The mass polarization in the lowest ⁵S level of Fe²²⁺, from bounds on energies

Fe²²⁺ has four electrons around a clamped point nucleus of charge Z = 26. In the continuum, H = Σᵢ(pᵢ²/2 − 26/rᵢ) + Σᵢ<ⱼ 1/rᵢⱼ hartree. The sector ⁵S has spin 2, L = 0 and even parity, with multiplets at E₁ ≤ E₂ ≤ …. Enclose the mean of A = Σᵢ<ⱼ pᵢ·pⱼ in the exact state at E₁.

Bounds, including those on the percentage change in the shift, are rounded outwards (lower ones down, upper ones up). Widths and that change come from the printed bounds.

Let E(s) be the lowest ⁵S level of H + sA. Using the exact state as a trial function for it gives E(s) ≤ E₁ + s⟨A⟩. So an upper bound on E₁ and a lower bound on E(s) confine ⟨A⟩, from below if s > 0 and from above if s < 0. With 320 Gaussians exp(−Σ aᵢⱼ rᵢ·rⱼ), projected on ⁵S, E₁ ≤ −523.5705. That state has ⟨A⟩ = −65.15, which isn't a bound. A separate calculation gives E₁ ≥ −523.587 and E₂ ≥ −510.035.

With T the kinetic energy, (Σpᵢ)² ≥ 0 gives A ≥ −T, and Σ(pᵢ − pⱼ)² ≥ 0 gives A ≤ 3T. The virial theorem has ⟨T⟩ = −E₁, so for free −523.587 ≤ ⟨A⟩ ≤ 1570.761.

Temple's inequality for H + sA needs a lower bound ρ on its second level. The kinetic energy T + sA is at least (1 − s)T for s > 0, and (1 − 3|s|)T for s < 0. By dilation, −510.035 divided by the same factor will do. It sinks to −523.5705 at s = 0.026 and s = −0.0086, which limits the steps. We reoptimize the Gaussians for each s, and use the form of the inequality that weights the residual by inverse kinetic energy, in ball arithmetic. The sixth column is the width of E(s)'s enclosure divided by the size of s.
s | ρ | E(s) ≤ | E(s) ≥ | ⟨A⟩ | width per step | seconds
−0.005 | −517.803 | −523.2495 | −523.3212 | ≤ −49.8 | 14 | 140
−0.002 | −513.114 | −523.4410 | −523.4779 | ≤ −46.3 | 18 | 140
−0.0005 | −510.802 | −523.5380 | −523.5674 | ≤ −6.2 | 59 | 140
0.0005 | −510.291 | −523.6031 | −523.6312 | ≥ −121.4 | 56 | 140
0.002 | −511.058 | −523.7016 | −523.7317 | ≥ −80.6 | 15 | 140
0.005 | −512.598 | −523.9010 | −523.9359 | ≥ −73.08 | 7.0 | 150

The best steps are 0.005 and −0.005, so −73.08 ≤ ⟨A⟩ ≤ −49.8, a width of 4.4% of the kinetic energy. At s = 0 the same inequality gives E₁ ≥ −523.5999, a width of only 0.029.

To first order a nucleus of mass M shifts the level by ⟨(Σpᵢ)²⟩/2M = (−E₁ + ⟨A⟩)/M. With −523.587 ≤ E₁ ≤ −523.5705, the numerator lies in [450, 474]. In this level, 1s2s2p3p at large Z, the momenta are proved to be opposed on average, which takes 9.5 to 14.0% from the shift that reduced masses alone would give.